Relaxation rate of a facilitated spin chain with a softened constraint

In equilibrium the sites of an infinite chain independently hold 0 or 1, with probabilities 2/3 and 1/3. Site i is redrawn at rate 1 if at least one of the sets {i − 2, i + 1}, {i − 1, i + 2} and {i + 1, i + 2} holds only 1's, and at rate 1/10 otherwise. Bound the generator's gap Δ.

All bounds are rounded outwards (lower ones down, upper ones up). The percentage width comes from the printed bounds, as does the percentage after “at least”, which is rounded down.

Minus the generator is H = Σhᵢ, where hᵢ = g(1 − average over site i), and the rate g depends on the context, which is written with a dot for that site. Comparison with independent sites gives Δ ≥ 1/10.

On 2 free sites (in parentheses) between fixed ones, the slowest blocks of H are
00(00,01,10,11)00 (and 1 more with this spectrum): [[2,−1,−1,0], [−2,3,0,−1], [−2,0,3,−1], [0,−2,−2,4]]/30, eigenvalues 0, 1/10 (×2), 1/5
00(00,01,10,11)01 (and 5 more with this spectrum): [[2,−1,−1,0], [−2,3,0,−1], [−2,0,12,−10], [0,−2,−20,22]]/30, characteristic polynomial x(10x − 1)(50x² − 60x + 7), eigenvalues 0, 1/10, (6 − √22)/10, (6 + √22)/10
00(00,01,10,11)11 (and 1 more with this spectrum): [[11,−10,−1,0], [−20,30,0,−10], [−2,0,12,−10], [0,−20,−20,40]]/30, characteristic polynomial x(x − 1)(10x² − 21x + 5), eigenvalues 0, (21 − √241)/20, 1, (21 + √241)/20
10(00,01,10,11)01 (and 1 more with this spectrum): [[2,−1,−1,0], [−2,12,0,−10], [−2,0,12,−10], [0,−20,−20,40]]/30, characteristic polynomial x(5x − 2)(5x² − 9x + 1), eigenvalues 0, (9 − √61)/10, 2/5, (9 + √61)/10

On 3 free sites, the slowest blocks of H are
00(000,001,010,011,100,101,110,111)00: [[3,−1,−1,0,−1,0,0,0], [−2,4,0,−1,0,−1,0,0], [−2,0,4,−1,0,0,−1,0], [0,−2,−2,14,0,0,0,−10], [−2,0,0,0,4,−1,−1,0], [0,−2,0,0,−2,5,0,−1], [0,0,−2,0,−2,0,5,−1], [0,0,0,−20,0,−2,−2,24]]/30, characteristic polynomial x(10x − 1)²(5x − 1)²(250x³ − 375x² + 110x − 8), eigenvalues 0, 1/10 (×2), 0.113, 1/5 (×2), 0.249, …
00(000,001,010,011,100,101,110,111)01: [[3,−1,−1,0,−1,0,0,0], [−2,4,0,−1,0,−1,0,0], [−2,0,13,−10,0,0,−1,0], [0,−2,−20,32,0,0,0,−10], [−2,0,0,0,4,−1,−1,0], [0,−2,0,0,−2,5,0,−1], [0,0,−2,0,−2,0,14,−10], [0,0,0,−20,0,−2,−20,42]]/30, characteristic polynomial x(10x − 1)(50x² − 60x + 7)(1000x⁴ − 2600x³ + 1490x² − 300x + 19), eigenvalues 0, 1/10, 0.124, (6 − √22)/10, 0.231, …

Upper bounds. A test function Σₓe^(ikx)uₓ gives Δ ≤ f/S, its Dirichlet form over its variance, per site. Below, [w] is 1 where the string w occurs and 0 elsewhere. For u = [000] at k = 0, f sums probability × rate × |change|² over one direction of each move that contributes: 00(1→0)00 16/243 × 1/15 × 9; 00(1→0)01 8/243 × 1/15 × 4; 00(1→0)10 8/243 × 1/15 × 1; 00(1→0)11 4/243 × 2/3 × 1; 10(1→0)00 8/243 × 1/15 × 4; 10(1→0)01 4/243 × 1/15 × 1; 1(1→0)00 4/81 × 1/15 × 1. S is the Fourier sum of the covariances at all distances, and both come from unrounded values. The best few distinct bounds from each length of string, with k the best multiple of π/2 or π/3 for each u:
u | mean | covariance at distance 0, 1, … | k | S | f | Δ ≤
[0] | 2/3 | 2/9 | 0 | 2/9 | 2/27 | 1/3
[00] | 4/9 | 20/81, 8/81 | 0 | 4/9 | 4/45 | 1/5
[01] | 2/9 | 14/81, −4/81 | 0 | 2/27 | 2/81 | 1/3
[000] | 8/27 | 152/729, 80/729, 32/729 | 0 | 376/729 | 272/3645 | 34/235
[010] | 4/27 | 92/729, −16/729, 8/729 | π | 140/729 | 188/3645 | 47/175
[0000] | 16/81 | 1040/6561, 608/6561, 320/6561, 128/6561 | 0 | 3152/6561 | 0.0749 | 0.156
[00000] | 32/243 | 0.114, 0.0704, 0.0412, 0.0217, … | 0 | 0.398 | 0.0684 | 0.172
[000000] | 64/729 | 0.0801, 0.0508, 0.0313, 0.0183, … | 0 | 0.308 | 0.0587 | 0.191
Optimizing u on 2, 3, 7, 9 sites (2, 4, 64, 256 parameters, 0.3 s) gives Δ ≤ 0.187, 0.1410, 0.1335, 0.13327 at k = 0.

Lower bounds. Let εₘ be the least nonzero level of m consecutive terms with the worst fixed boundary. Terms more than 2 apart commute, so their products are ≥ 0, and ‖h‖ ≤ 1. Squaring the block and adding its translates, as Knabe did, then gives Δ ≥ (mεₘ − 2²)/(m − 2), which no length below makes positive. More flexibly, a semidefinite program makes Σᵢⱼhᵢhⱼ/(m − |i − j|) − γΣhᵢ/m + Y⊗1 − 1⊗Y ≥ 0 on the block, where Y acts on the excited states of m − 1 terms, within each class of strings that they connect. Over all translates Y cancels and only distant products are missing, so H² ≥ γH and Δ ≥ γ.
m | largest matrix | εₘ ≥ | that boundary | unknowns in Y | γ | seconds
3 | 8 | 1/10 | 00…00 | 96 | fails (≈ −0.041) | 0.03
4 | 16 | 1/10 | 00…00 | 448 | 0.0965 | 0.1
5 | 32 | 1/10 | 00…00 | 1920 | 0.1316 | 2
6 | 64 | 1/10 | 00…00 | 7936 | 0.13235 | 62
7 | 128 | 0.099999 | 00…00 | – | not run | 0.1
8 | 256 | 0.099999 | 00…00 | – | not run | 0.6

What mattered at m = 5. Each version of that inequality is limited by a worst block state (uncertified), whose products at distance 0, 1, … add up to about the best γ, in units of its energy. With Y = 0 it has 5, 63, 14, 15, 3% of its energy on successive terms, whereas Y forces equal shares.
version | % of its energy in the leading contexts | products by distance | γ
Y = 0 | 00·00: 21, 00·11: 14, 00·10: 12, 01·11: 10, the rest: 43 | 0.4931, −0.0764, −0.4141, 0.0151, 0.0062 | 0.0238
no products beyond distance 2 | 00·00: 16, 01·00: 15, 01·10: 9, 00·10: 9, the rest: 51 | 0.3722, −0.0858, −0.2027 | 0.0836
full | 00·00: 48, 00·10: 11, 01·00: 10, 10·00: 9, the rest: 22 | 0.184, −0.027, −0.036, 0.004, 0.006 | 0.1316

So 0.13235 ≤ Δ ≤ 0.13327, a width of 0.69% of the upper bound. The level ε₈ ≤ 0.100001, with ≈0, ≈0, ≈0, ≈0, ≈0, ≈0, ≈0, 100% of its energy on successive terms (averaged over its degenerate states), lies at least 24% below Δ: the ends put it inside the bulk gap.